Ground state of 6 logarithmic charges on the real line beside 1 fixed charge

6 classical unit charges move on the real line, with the pair energy −ln|x − x′|. Each also has the energy U(x) = x²/2 − (3/2)x − (3/2) ln|x|, from a displaced harmonic trap and a charge 3/2 fixed at 0. Find the lowest energy E₀, and how many charges lie on each side of 0.

Bounds, including the cost of any other n, are rounded outwards (lower ones down, upper ones up). Gaps come from the printed bounds.

With the order fixed, and the number n of charges left of 0, every term is convex, so the energy lies above its tangent plane and a stationary point is that sector's minimum. Following Stieltjes, let y = Π(x − x_i). The force on x_i from the other mobile charges is y″/(2y′), and must equal U′ = x − 3/2 − (3/2)/x. So xy″ + (−2x² + 3x + 3)y′ vanishes at all 6 zeros of y, and is a multiple of y. The leading power fixes the factor as −12x + λ, with λ still free.

Moving −12xy to the left leaves a tridiagonal eigenvalue problem for λ:
1 ↦ 12x
x ↦ 10x² + 3x + 3
x² ↦ 8x³ + 6x² + 8x
x³ ↦ 6x⁴ + 9x³ + 15x²
x⁴ ↦ 4x⁵ + 12x⁴ + 24x³
x⁵ ↦ 2x⁶ + 15x⁵ + 35x⁴
x⁶ ↦ 18x⁶ + 48x⁵
The leading minors of λ minus this matrix, by the three-term recursion, are
λ
λ² − 3λ − 36
λ³ − 9λ² − 98λ + 216
λ⁴ − 18λ³ − 137λ² + 1458λ + 2376
λ⁵ − 30λ⁴ − 65λ³ + 4398λ² − 1008λ − 59616
λ⁶ − 45λ⁵ + 245λ⁴ + 7893λ³ − 47798λ² − 248616λ + 561600
λ⁷ − 63λ⁶ + 959λ⁵ + 6363λ⁴ − 183632λ³ + 189540λ² + 5133456λ − 4385664

The last has 7 real roots. Each gives a y with a different n, as isolating its zeros in interval arithmetic shows, so every sector is covered. Σx and E use the unrounded zeros.
λ | Σx | zeros | n | E, at least
−11.285 | 14.642 | 0.62, 1.289, 1.995, 2.735, 3.536, 4.467 | 0 | −11.6915
−5.246 | 11.623 | −1.212, 0.939, 1.723, 2.513, 3.35, 4.31 | 1 | −13.373695
0.849 | 8.576 | −1.586, −0.718, 1.363, 2.246, 3.136, 4.135 | 2 | −12.4620
7.566 | 5.217 | −1.883, −1.073, −0.454, 1.858, 2.854, 3.915 | 3 | −8.9663
15.106 | 1.447 | −2.148, −1.372, −0.77, −0.31, 2.431, 3.616 | 4 | −2.6735
23.454 | −2.727 | −2.393, −1.64, −1.051, −0.579, −0.226, 3.162 | 5 | 6.7086
32.556 | −7.278 | −2.622, −1.888, −1.309, −0.833, −0.452, −0.173 | 6 | 19.5524
Each sector attains its E, so −13.373695 ≤ E₀ ≤ −13.373694, with n = 1. Any other n costs at least 0.91 more. For n = 1, y ≈ x⁶ − 11.62x⁵ + 46.83x⁴ − 66.81x³ − 21.52x² + 124.4x − 71.15.

Cluster bounds, for comparison. Averaging over all subsets of m charges, E is 30/(m(m − 1)) times the mean energy of a subset in the weaker field tU, with t = (m − 1)/5. The same equation gives a subset's minimum. The last column is the gap per pair, relative to the unit coupling.
m | t | best positions | minimum | factor | lower bound | gap
2 | 1/5 | 1.06, 3.755 | −1.32794 | 15 | −19.920 | 44%
3 | 2/5 | −1.151, 1.836, 3.732 | −3.48437 | 5 | −17.422 | 27%
4 | 3/5 | −1.184, 1.344, 2.621, 4.014 | −6.26467 | 5/2 | −15.662 | 15%
5 | 4/5 | −1.202, 1.092, 2.061, 3.061, 4.189 | −9.57565 | 3/2 | −14.364 | 6.6%